Two protons and eight neutrons in the 0g9/2 shell with a delta force: bounds on the lowest I = 2, T = 3 level

Two protons and eight neutrons occupy one j = 9/2 orbit, a finite basis of 20 states, as in the simplest model of ⁹⁰Mo on a ⁸⁰Zr core. In MeV,
H = −2 n₀ − 2.06 n₁ − 0.48 n₂ − 0.9 n₃ − 0.25 n₄ − 0.73 n₅ − 0.15 n₆ − 0.8 n₇ − 0.08 n₈ − 1.45 n₉,
where n_J counts the pairs of angular momentum J = 0, …, 9 (isospin 1 for even J, 0 for odd). The pair energies are those of an attractive contact force whose spin-triplet strength is 2 times its singlet strength, scaled and rounded. Bound E, the lowest of the eleven levels with total spin I = 2 and isospin T = 3.

Bounds are rounded outwards (lower ones down, upper ones up), and the certificate's collected terms down. Gaps and percentages come from the printed numbers.

⟨H⟩ depends only on the mean n_J ≥ 0, so minimizing it under any conditions that every state obeys bounds E from below. There are 10·9/2 = 45 pairs, so E ≥ 45·(−2.06) = −92.7. Written as a sum over pairs, T² fixes Y = n₀ + n₂ + n₄ + n₆ + n₈ at T(T + 1)/2 + 3·10·8/8 = 36. Likewise I² fixes X = 2 n₁ + 6 n₂ + 12 n₃ + 20 n₄ + 30 n₅ + 42 n₆ + 56 n₇ + 72 n₈ + 90 n₉ at I(I + 1) + 10·8·j(j + 1) = 6 + 1980 = 1986. These sum rules give −53.69, at n₀ = 59/3, n₈ = 49/3 and n₉ = 9.

The square of the rank-k multipole operator (k = 2, …, 9) can't be negative. Recoupled into pairs, it is G_k = 10 + 2 Σ R_k(J) n_J ≥ 0, with R_k(J) = −10(−1)^J{9/2 9/2 J; 9/2 9/2 k} (a 6j symbol). The isovector one (k ≥ 1) is G′_k = 30 + 2 (Σ_(J even) − 3 Σ_(J odd)) R_k(J) n_J ≥ 0. The SO(5) quasi-spin Casimir gives n₀ = [(10 − v)(16 − v)/4 + t(t + 1) − 12]/10 at seniority v and reduced isospin t. State counting allows (v, t) = (2, 1), (4, 2), (4, 1) and (4, 0), with n₀ = 9/5, 6/5, 4/5 and 3/5, so 3/5 ≤ n₀ ≤ 9/5.

Of these 19 inequalities the minimum violates ten. Each step imposes the violated one that raises the bound most. Only the closest runners-up are named, and bounds come from the unrounded minima.
1. Imposing n₀ ≤ 9/5 gives E ≥ −27.88, at n₀ = 9/5, n₁ = 9, n₂ = 412/55 and n₈ ≈ 26.71. In its place, G₅ (which was −36) would give −33.51, G₃ (which was −40) would give −37.25 and G₇ (which was −30) would give −39.16.
2. G₃ = 10 − (6006 n₀ + 4550 n₁ + 2093 n₂ − 555 n₃ − 2429 n₄ − 2709 n₅ − 1120 n₆ + 1568 n₇ + 2940 n₈ − 1764 n₉)/3003 is −38.6 there. Imposing G₃ ≥ 0 gives E ≥ −25.70, at n₀ = 9/5, n₂ ≈ 13.44, n₆ ≈ 13.32, n₈ ≈ 7.44 and n₉ = 9. In its place, G′₉ (which was −26) would give −27.30, G′₄ (which was −22) would give −27.47 and G₅ (which was −9.1) would give −27.57.
3. G′₁ = 30 − (198 n₀ − 570 n₁ + 174 n₂ − 450 n₃ + 118 n₄ − 234 n₅ + 30 n₆ + 78 n₇ − 90 n₈ + 486 n₉)/99 is −38.7 there. Imposing G′₁ ≥ 0 gives E ≥ −25.29, at n₀ = 9/5, n₁ = 87/32, n₂ ≈ 7.31, n₆ ≈ 18.82, n₈ ≈ 8.07 and n₉ = 201/32. In its place, G₉ (which was −8.5) would give −25.38.
4. G′₂ = 30 + (66 n₀ − 174 n₁ + 43 n₂ − 69 n₃ + n₄ + 57 n₅ − 32 n₆ + 96 n₇ − 12 n₈ − 108 n₉)/33 is −13.0 there. Imposing G′₂ ≥ 0 gives E ≥ −25.15, at n₀ = 9/5, n₁ ≈ 2.64, n₂ ≈ 4.37, n₄ ≈ 14.59, n₅ ≈ 0.110, n₈ ≈ 15.24 and n₉ ≈ 6.25. In its place, G₆ (which was −10) would give −25.28.
5. G₈ = 10 + (4862 n₀ − 2210 n₁ − 884 n₂ + 2380 n₃ − 2108 n₄ + 1156 n₅ − 425 n₆ + 103 n₇ − 15 n₈ + n₉)/2431 is −3.08 there. Imposing G₈ ≥ 0 gives E ≥ −24.72, at n₀ = 9/5, n₁ ≈ 2.34, n₂ ≈ 5.60, n₄ ≈ 10.06, n₅ ≈ 0.559, n₆ ≈ 5.15, n₈ ≈ 13.39 and n₉ ≈ 6.10. In its place, G₄ (which was −6.7) would give −24.83.
Now all 19 hold. For a certificate, subtract the conditions with rounded multipliers, collect terms, and give all 45 pairs the lowest coefficient:
H ≥ H − 1.6025 (9/5 − n₀) − 0.20233 G₃ − 0.063485 G′₁ − 0.098948 G′₂ − 0.13926 G₈ − 1.1405 (Y − 36) − 0.0061047 (X − 1986)
≥ 42.0085 − 1.4828 n₀ − 1.4829 n₁ − 1.4829 n₂ − 1.2287 n₃ − 1.4829 n₄ − 1.4829 n₅ − 1.4829 n₆ − 1.2800 n₇ − 1.4829 n₈ − 1.4829 n₉
≥ 42.0085 − 45·1.4829 ≥ −24.73. The unrounded certificate, which isn't printed, proves the stronger −24.72.
Leaving out one group at a time, the linear program falls to −26.39 without the odd-rank G_k, to −25.47 without seniority, to −25.37 without the G′_k and to −24.93 without the even-rank G_k.

Trial states in this sector bound E from above. One of greatest G₂, with n_J ≈ 1.60, 0.59, 5.00, 1.48, 7.37, 1.51, 9.03, 1.72, 13.01, 3.69, gives E ≤ −20.22. The best I = 2, T = 3 vector in 136 determinants (40 ms), with n_J ≈ 1.77, 0.61, 4.99, 1.31, 6.93, 1.58, 9.44, 1.93, 12.87, 3.58, gives E ≤ −20.42. The best vector's excess of 4.31 MeV over −24.73 comes from the certificate's terms (multiplier times value in the unrounded state), led by 0.098948·17.1 for G′₂ (39%), 0.063485·12.3 for G′₁ (18%), 0.13926·5.53 for G₈ (18%), 0.2029·1.93 for n₇ (9%) and 0.2542·1.31 for n₃ (8%).

For O of the form a†a†a† (T1) or a†a†a (T2), the three-body terms of O†O + OO† ≥ 0 cancel, which leaves 49 matrix conditions on the n_J, of size ≤ 10. Step 5 violates 24, above all T2 at rank 11/2 and isospin 1/2. That one implies 25 n₀ − 4 n₁ − 12 n₂ + 89 n₃ − 18 n₄ + 81 n₅ + 5 n₆ + 33 n₇ + 9 n₈ − 45 n₉ ≥ 0, where step 5 has −296, and this cut alone gives −23.15. With all 49, a minimum (uncertified) has n_J ≈ 1.80, 1.41, 4.84, 0.74, 7.35, 1.16, 9.25, 1.62, 12.76, 4.06.
conditions | E ≥ | gap | time
sum rules | −53.69 | 1270% | <1 ms
linear program | −24.72 | 164% | 4 ms
+ T1 | −22.60 | 83% | 40 ms
+ T2 | −21.79 | 52% | 70 ms
Gaps to the upper bound are shares of the 2.62 MeV of binding below −17.80, the mean energy of all T = 3 states. So −21.79 ≤ E ≤ −20.42 MeV, with the lower bound from the T2 row, whose own certificate isn't printed.

Nearby spins have these numbers of levels, two lower bounds and upper bound.
I | levels | linear program | + T1, T2 | E ≤
0 | 4 | −25.53 | −22.10 | −21.70
1 | 3 | −23.15 | −20.22 | −18.73
2 | 11 | −24.72 | −21.79 | −20.42
3 | 9 | −23.73 | −20.93 | −18.95
4 | 15 | −24.64 | −21.69 | −19.95
5 | 12 | −23.62 | −20.84 | −18.86
6 | 16 | −24.50 | −21.51 | −19.83
7 | 12 | −23.46 | −20.69 | −18.72
The lowest T = 3 level lies at or below −21.70. Run on all 17 possible spins, listed or not, the linear program leaves I ≤ 14 for it, the least bound among the rest being −21.53 at I = 15. Adding T1 and T2 leaves I = 0 or 2, the least bound among the rest being −21.69 at I = 4.